Two-electron density-matrix bounds for indole (C₈H₇N), (10e, 10o)

The model geometry is planar Cs, with these bond lengths in Å: C1–C2 1.40; C1–C8 1.38; C2–C3 1.38; C3–C4 1.39; C4–N 1.37; C4–C7 1.42; C5–N 1.37; C5–C6 1.36; C6–C7 1.42; C7–C8 1.39; C1–H1 1.08; C2–H2 1.08; C3–H3 1.08; N–H4 1.01; C5–H5 1.07; C6–H6 1.07; C8–H7 1.08. Angles: C4–C3–C2 118°, C1–C2–C3 121°, N–C4–C3 131°, C7–C4–C3 122°, C5–N–C4 109°, H3–C3–C2 121°, H2–C2–C3 120°, H1–C1–C2 119°, H4–N–C4 126°, H7–C8–C1 121°, H5–C5–N 121°, H6–C6–C7 126°. H is the Coulomb Hamiltonian of 10 electrons in the 10 natural orbitals of a ¹A′ CASSCF/6-31G solution, with 26 inner orbitals (25 a′, 1 a″) kept full. This finite model is defined by its integrals in double precision, and its lower bounds say nothing about the continuum.

Orbitals (Cs labels; main atomic weights):
1 (a′): σ(C6–C7); C6 2p 39%, C7 2p 37%
2 (a″): π(C–C); C1/C4 2p 25%, C7 2p 23%, C8 2p 17%
3 (a″): π(C5–C6, C6–C7); C6 2p 40%, C5 2p 21%, C7 2p 13%
4 (a″): π(C–C); C1 2p 36%, C4 2p 25%, C8 2p 9%
5 (a″): π(C–C); C8 2p 23%, C2 2p 20%, C3 2p 19%
6 (a″): π*(C–C); C8 2p 25%, C3 2p 23%, C5 2p 17%
7 (a″): π*(C–C, C–N); C1 2p 34%, C4 2p 25%, C2 2p 16%
8 (a″): π*(C5–C6, C6–C7); C6 2p 35%, C5 2p 29%, C7 2p 9%
9 (a″): π*(C–C); C3/C8 2p 29%, C7 2p 21%, C4 2p 19%
10 (a′): σ*(C6–C7); C6 2p 30%, C7 2p 28%, C7 2s 20%

The determinant Φ with occupations |2222200000⟩ lies at −361.3334 hartree. E is H's lowest singlet eigenvalue, in millihartree (mEh) from there, and −E will be called the correlation energy. How closely does each positivity condition bound E, and what does it forbid?

Energy bounds are rounded outwards (lower ones down, upper ones up). The gaps and percentages that follow come from the printed numbers, and are rounded down where marked ≥.

⟨H⟩ is linear in the one- and two-electron density matrices (the moments), so its minimum under conditions that every state obeys is a lower bound, here certified in interval arithmetic. The minimizing moments are called the optimum. With annihilators a, occupations n = a†a and their total N, ⟨B†B⟩ ≥ 0 for any linear combination B of monomials aa (D), a†a† (Q) or a†a (G). For aaa (T1) or a†aa (T2), the three-electron terms cancel in ⟨B†B + BB†⟩ ≥ 0. The moments are spin-invariant, and obey the sum rules ⟨X(N − 10)⟩ = ⟨XS_z⟩ = 0 for X = 1 or a†a. So the 10 electrons form 15 singlet and 30 triplet pairs, as do the 10 holes. The 1,526 distinct moments fill blocks of these sizes.
operators | A′ | A″
D, Q, spin 0 | 39 | 16
D, Q, spin 1 | 29 | 16
G, spin 0 | 68 | 32
G, spin 1 | 68 | 32
T1, spin 1/2 | 130 | 200
T1, spin 3/2 | 56 | 64
T2, spin 1/2 | 392 | 608
T2, spin 3/2 | 186 | 264

H couples Φ by V = 86 mEh to a function with occupations |2221111000⟩ that lies Δ = 643 above it, so those two alone reach about Δ/2 − √(V² + Δ²/4) = −11. Full CI (9,996 ¹A′ functions) gives a state Ψ with the leading weights |2222200000⟩ 0.846, |2221111000⟩ 0.023, |2222020000⟩ 0.019, |2220202000⟩ 0.015, |2212110100⟩ 0.014, |2121201010⟩ 0.0085 and occupations 1.982, 1.961, 1.936, 1.908, 1.887, 0.116, 0.090, 0.065, 0.037, 0.018. Ψ proves E ≤ −121.655 and is numerically exact, so a lower bound's gap to that is its own slack. Among cheaper upper bounds, CISD (207 functions) gives −108.8, CISDT (1,091 functions) gives −110.5 and CISDTQ (3,425 functions) gives −121.07.

In the ladder, Pauli caps each spin orbital at one electron. An eigenvalue is the least value of a condition's mean square over B with coefficients of norm 1, and the last column has those below −10⁻⁵ of the next two conditions, at each optimum.
conditions | E ≥ | gap | gap over −E | seconds | eigenvalues
D | −6570 | 6448.345 | 5301% | 1.0 | Q −4.0, G −20
D+Pauli | −4059 | 3937.345 | 3236% | 1.2 | Q −1.0, G −7.2
DQ | −1648 | 1526.345 | 1255% | 1.1 | G −4.0, T1 −0.50
DG | −152.3 | 30.645 | 25% | 1.5 | Q −0.047, T1 −0.049
DQG | −147.3 | 25.645 | 21% | 1.7 | T1 −0.017, T2 −0.024
DQG+T1 | −130.10 | 8.445 | 6.9% | 3.6 | T2 −0.0065
DQG+T2 | −122.858 | 1.203 | 0.99% | 36 | T1 −0.00003
DQG+T1+T2 | −122.857 | 1.202 | 0.99% | 38 | –

D alone lets orbital 1 [σ(C6–C7)] hold 4.97 electrons, and Pauli closes 39% of the D gap.

The D+Pauli optimum violates Q, for example on orbital 1 [σ(C6–C7)]. For B = a†₁↑a†₁↓, B†B = (1−n₁↑)(1−n₁↓) = 1 − n₁↑ − n₁↓ + n₁↑n₁↓ has the mean 0.006 in Ψ, but −0.990 in that optimum. In all, Q closes 61% of the D+Pauli gap. Imposing this inequality alone gives E ≥ −3653, or 17% of the gain from Q.

The DQ optimum violates G, for example on orbitals 1 [σ(C6–C7)], 4 [π(C–C)] and 7 [π*(C–C, C–N)]. Take B₁ = a†₁↑a₄↑ and B₂ = a†₁↑a₇↑.
rounded mean of | Ψ | DQ
B₁†B₁ = (1−n₁↑)n₄↑ = n₄↑ − n₁↑n₄↑ | 0.009 | −0.178
B₂†B₂ = (1−n₁↑)n₇↑ = n₇↑ − n₁↑n₇↑ | 0.001 | −0.182
B₁†B₂ = (1 − n₁↑)a†₄↑a₇↑ | 0.000 | 0.659
The last column's −0.182 for B₂ is already impossible, and the cross term makes it worse. For B = B₁ − B₂, ⟨B†B⟩ = −0.178 − 0.182 − 2×0.659 = −1.678, against 0.010 in Ψ. In all, G closes 98% of the DQ gap. Imposing this 2×2 block alone gains next to nothing. All of G on these 3 orbitals gives E ≥ −1644, or 0.3% of the gain from G.

The DG optimum violates Q, for example on orbitals 4, 5 [π(C–C)], 6 [π*(C–C)] and 7 [π*(C–C, C–N)]. Take B₁ = a†₇↑a†₇↓, B₂ = a†₆↑a†₆↓, B₃ = a†₅↑a†₅↓ and B₄ = a†₄↑a†₄↓.
rounded mean of | Ψ | DG
B₁†B₁ = (1−n₇↑)(1−n₇↓) = 1 − n₇↑ − n₇↓ + n₇↑n₇↓ | 0.931 | 0.933
B₂†B₂ = (1−n₆↑)(1−n₆↓) = 1 − n₆↑ − n₆↓ + n₆↑n₆↓ | 0.912 | 0.914
B₃†B₃ = (1−n₅↑)(1−n₅↓) = 1 − n₅↑ − n₅↓ + n₅↑n₅↓ | 0.026 | 0.032
B₄†B₄ = (1−n₄↑)(1−n₄↓) = 1 − n₄↑ − n₄↓ + n₄↑n₄↓ | 0.022 | 0.026
B₁†B₂ = a₇↓a₇↑a†₆↑a†₆↓ = a†₆↑a†₆↓a₇↓a₇↑ | 0.010 | 0.026
B₁†B₃ = a₇↓a₇↑a†₅↑a†₅↓ = a†₅↑a†₅↓a₇↓a₇↑ | −0.027 | −0.056
B₁†B₄ = a₇↓a₇↑a†₄↑a†₄↓ = a†₄↑a†₄↓a₇↓a₇↑ | −0.127 | −0.141
B₂†B₃ = a₆↓a₆↑a†₅↑a†₅↓ = a†₅↑a†₅↓a₆↓a₆↑ | −0.137 | −0.149
B₂†B₄ = a₆↓a₆↑a†₄↑a†₄↓ = a†₄↑a†₄↓a₆↓a₆↑ | −0.038 | −0.075
B₃†B₄ = a₅↓a₅↑a†₄↑a†₄↓ = a†₄↑a†₄↓a₅↓a₅↑ | 0.010 | −0.007
For B = B₁ + B₂ + 4B₃ + 4B₄, the last column gives ⟨B†B⟩ = 0.933 + 0.914 + 16×0.032 + 16×0.026 + 2×0.026 − 8×0.056 − 8×0.141 − 8×0.149 − 8×0.075 − 32×0.007 = −0.765, against 0.319 in Ψ. In all, Q closes 16% of the DG gap. Imposing this 4×4 block alone gains next to nothing. All of Q on these 4 orbitals gives E ≥ −152.1, or 4.0% of the gain from Q.

The DQG optimum violates T1, for example on orbitals 3 [π(C5–C6, C6–C7)], 4, 5 [π(C–C)], 6 [π*(C–C)], 7 [π*(C–C, C–N)] and 9 [π*(C–C)]. Take B₁ = a₉↑a₇↑a₆↑, B₂ = a₉↑a₅↑a₄↑ and B₃ = a₉↑a₄↑a₃↑ (braces are anticommutators).
rounded mean of | Ψ | DQG
{B₁†, B₁} = n₆↑n₇↑n₉↑ + (1−n₆↑)(1−n₇↑)(1−n₉↑) = 1 − n₆↑ − n₇↑ − n₉↑ + n₆↑n₇↑ + n₆↑n₉↑ + n₇↑n₉↑ | 0.8888 | 0.8979
{B₂†, B₂} = n₄↑n₅↑n₉↑ + (1−n₄↑)(1−n₅↑)(1−n₉↑) | 0.0138 | 0.0092
{B₃†, B₃} = n₃↑n₄↑n₉↑ + (1−n₃↑)(1−n₄↑)(1−n₉↑) | 0.0115 | 0.0035
{B₁†, B₂} = [n₉↑ + (1−n₉↑)]a†₆↑a†₇↑a₅↑a₄↑ = a†₆↑a†₇↑a₅↑a₄↑ | −0.0666 | −0.0866
{B₁†, B₃} = [n₉↑ + (1−n₉↑)]a†₆↑a†₇↑a₄↑a₃↑ = a†₆↑a†₇↑a₄↑a₃↑ | −0.0169 | −0.0179
{B₂†, B₃} = −[n₄↑n₉↑ − (1−n₄↑)(1−n₉↑)]a†₅↑a₃↑ = (1 − n₄↑ − n₉↑)a†₅↑a₃↑ | −0.0002 | −0.0055
For B = B₁ + 6B₂ + 5B₃, the last column gives ⟨B†B + BB†⟩ = 0.8979 + 36×0.0092 + 25×0.0035 − 12×0.0866 − 10×0.0179 − 60×0.0055 = −0.2316, against 0.6929 in Ψ. In all, T1 closes 67% of the DQG gap. Imposing this 3×3 block alone gains next to nothing. All of T1 on these 6 orbitals gives E ≥ −146.3, or 5.8% of the gain from T1.

The DQG optimum violates T2, for example on orbitals 3 [π(C5–C6, C6–C7)], 5 [π(C–C)], 7 [π*(C–C, C–N)] and 9 [π*(C–C)]. Take B₁ = a†₇↓a₉↑a₅↑ and B₂ = a†₇↓a₉↑a₃↑.
rounded mean of | Ψ | DQG
{B₁†, B₁} = n₅↑(1−n₇↓)n₉↑ + (1−n₅↑)n₇↓(1−n₉↑) = n₇↓ − n₅↑n₇↓ + n₅↑n₉↑ − n₇↓n₉↑ | 0.011 | 0.002
{B₂†, B₂} = n₃↑(1−n₇↓)n₉↑ + (1−n₃↑)n₇↓(1−n₉↑) | 0.012 | 0.002
{B₁†, B₂} = [(1−n₇↓)n₉↑ − n₇↓(1−n₉↑)]a†₅↑a₃↑ = −(n₇↓ − n₉↑)a†₅↑a₃↑ | 0.001 | 0.007
In the last column the cross term's size exceeds the Cauchy–Schwarz limit √(0.002×0.002) = 0.002. For B = B₁ − B₂, ⟨B†B + BB†⟩ = 0.002 + 0.002 − 2×0.007 = −0.010, against 0.021 in Ψ. In all, T2 closes 95% of the DQG gap. Imposing this 2×2 block alone gains next to nothing. All of T2 on these 4 orbitals gives E ≥ −147.0, or 1.2% of the gain from T2.

T2 closes 86% of the DQG+T1 gap. Its eigenvalue −0.0065 at that optimum belongs to B = 0.25 a†₆↓a₈↓a₅↑ + 0.25 a†₆↑a₈↑a₅↑ − 0.21 n₈↓a₃↑ + 0.18 a†₃↓a₅↓a₅↑ − 0.17 n₈↑a₃↑ + …

The optima's moments, here and above, are uncertified. In this selection, n with no arrow counts both spins, and S is an orbital's spin.
rounded mean of | Ψ | DQG+T1+T2 | DQG+T1 | DQG | DQ
n₁ | 1.982 | 1.982 | 1.978 | 1.977 | 1.000
n₂ | 1.961 | 1.960 | 1.958 | 1.948 | 1.000
n₃ | 1.936 | 1.935 | 1.932 | 1.929 | 1.000
n₄ | 1.908 | 1.906 | 1.897 | 1.895 | 1.000
n₅ | 1.887 | 1.884 | 1.875 | 1.872 | 1.000
n₆ | 0.116 | 0.119 | 0.132 | 0.132 | 1.000
n₇ | 0.090 | 0.093 | 0.102 | 0.103 | 1.000
n₈ | 0.065 | 0.066 | 0.069 | 0.073 | 1.000
n₉ | 0.037 | 0.038 | 0.037 | 0.048 | 1.000
n₁₀ | 0.018 | 0.018 | 0.019 | 0.023 | 1.000
a†₆↑a†₆↓a₅↓a₅↑ | −0.137 | −0.138 | −0.139 | −0.140 | −0.121
a†₇↑a†₇↓a₄↓a₄↑ | −0.127 | −0.127 | −0.132 | −0.131 | −0.057
a†₈↑a†₈↓a₃↓a₃↑ | −0.085 | −0.084 | −0.084 | −0.086 | 0.074
S₅·S₇ | −0.019 | −0.019 | −0.020 | −0.024 | −0.048
S₄·S₆ | −0.018 | −0.018 | −0.018 | −0.023 | −0.062

So −122.857 ≤ E ≤ −121.655. CISD provably holds at least 108.8/147.3 ≥ 73.8% of the correlation energy by DQG, and 108.8/122.857 ≥ 88.5% by DQG+T1+T2.